O(6) quantum rotors on the square lattice

Each site of the infinite square lattice has a unit vector n with 6 components, whose squared angular momentum L² has levels l(l + 4). A site has 4 neighbours.
H = ½ Σ L_i² − 8 Σ_⟨ij⟩ n_i·n_j.
Bound the ground-state energy per site, e.

Bounds are rounded outwards (lower ones down, upper ones up). Gaps come from the printed bounds.

Write the coupling as −16n·γn, where the matrix γ has 1/4 on bonds. Then −1 ≤ γ ≤ 1, and dropping L² gives e ≥ −16. Next give each bond the share |γ_ij| of its ends' kinetic energy. Its ground state is rotation invariant, and there it is |γ_ij| times the pendulum L² − 32 cos θ, with cos θ = n_i·n_j, which is tridiagonal on the zonal harmonics C_l, since cos θ C_l = ((l + 4)C_(l+1) + l C_(l−1))/(2l + 4). Its off-diagonal entries are negative, so putting any positive numbers in place of the C_l bounds it by the least ratio of a row's value to its C_l. Successive ratios C_l/C_(l−1) = 0.5, 0.387, 0.305, 0.245, 0.202, 0.215, 1, 1, … give at least −16. The shares add up to ½ per site, so e ≥ −8.000.

Completing a square gives L_i² ≥ div F_i − F_i² for any tangent field F_i. For a matrix B = b(γ), let F_i be the part of (Bn)_i tangent to the sphere, and s = n_i·(Bn)_i. Then L_i² ≥ 5(B_ii − s) + s² − (Bn)_i², and s² − 5s ≥ −25/4. What is left of H is a quadratic form in unit vectors, which its extreme eigenvalue bounds, so
e ≥ (5/2) tr b − 25/8 − ½ max(b² + 32γ),
with the trace taken per site and the maximum over −1 ≤ γ ≤ 1. Closed walks give tr γ² = 4/4² = 1/4, tr γ⁴ = 36/4⁴ and tr γ⁶ = 400/4⁶, while tr γ = tr γ³ = tr γ⁵ = 0.
b = 4.82 − 3.32γ has tr b = 4.82 and b² + 32γ = 23.2324 − 0.0048γ + 11.0224γ² ≤ 34.26, so e ≥ −8.205.
b = 5.64 − 3.31γ − 1.59γ² has tr b = 5.2425 and b² + 32γ = 31.8096 − 5.3368γ − 6.9791γ² + 10.5258γ³ + 2.5281γ⁴ ≤ 32.554, so e ≥ −6.296.
b = 5.68 − 2.82γ − 1.42γ² − 0.93γ³ has tr b = 5.325 and b² + 32γ = 32.2624 − 0.0352γ − 8.1788γ² − 2.556γ³ + 7.2616γ⁴ + 2.6412γ⁵ + 0.8649γ⁶ ≤ 32.263, so e ≥ −5.944.
The spherical model's b = √(32 − 32γ) has tr b ≥ 5.4196 by Gauss quadrature, so e ≥ −5.576, which is the spin-wave energy less 25/8.

From above, independent rotors with |ψ|² = exp(κ cos θ) have ⟨cos θ⟩ = m(κ) = I₃(κ)/I₂(κ) and energy (5/8)κm − 16m². At κ = 8.9, m = 0.74555 and e ≤ −4.746. The bound from a Jastrow state, |ψ|² = exp(−0.22 × potential energy), is only −1.996. If |ψ|² is the distribution of the directions of correlated Gaussian vectors, the bound is only −4.374.

The table collects the lower bounds, by the degree of b. Gaps to −4.746 are relative to the best trial state's |e|, 4.746.
method | e ≥ | gap | seconds
single bonds | −8.000 | 69% | –
degree 1 | −8.205 | 73% | 0.006
degree 2 | −6.296 | 33% | 0.01
degree 3 | −5.944 | 25% | 0.01
degree 5 | −5.706 | 20% | 0.02
degree 8 | −5.618 | 18% | 0.1
square root | −5.576 | 17% | 0.09
So −5.576 ≤ e ≤ −4.746. Second-order perturbation theory gives −(2 × 64)/30 ≈ −4.267, above a trial state. Spin waves give −16 + 5/2 × 5.420 ≈ −2.45, above a trial state.
The structure factor S(k) averages to n² = 1 over the zone. For k ≠ 0, reflection positivity caps each component's susceptibility at 1/ε, with ε = 32(1 − γ(k)), and its double commutator with H is 5/6. So S(k) ≤ ½√(30/ε), whose average is at most ½√30 × 0.228. The rest, at least 0.37, must sit at k = 0, which proves long-range order.

With the coupling scaled, and the better lower bound's gap relative to the size of the upper bound:
factor | e ≥ (bonds) | e ≥ (square root) | e ≤ | state | gap
1/8 | −0.2562 | −0.0812 | −0.0635 | Jastrow | 28%
1/4 | −0.919 | −0.340 | −0.234 | Gaussian | 45%
1/2 | −2.91 | −1.55 | −1.05 | Gaussian | 48%
2 | −19.88 | −15.97 | −14.85 | product | 7.5%
4 | −46.06 | −40.03 | −38.55 | product | 3.8%
16 | −218.40 | −204.93 | −202.25 | product | 1.3%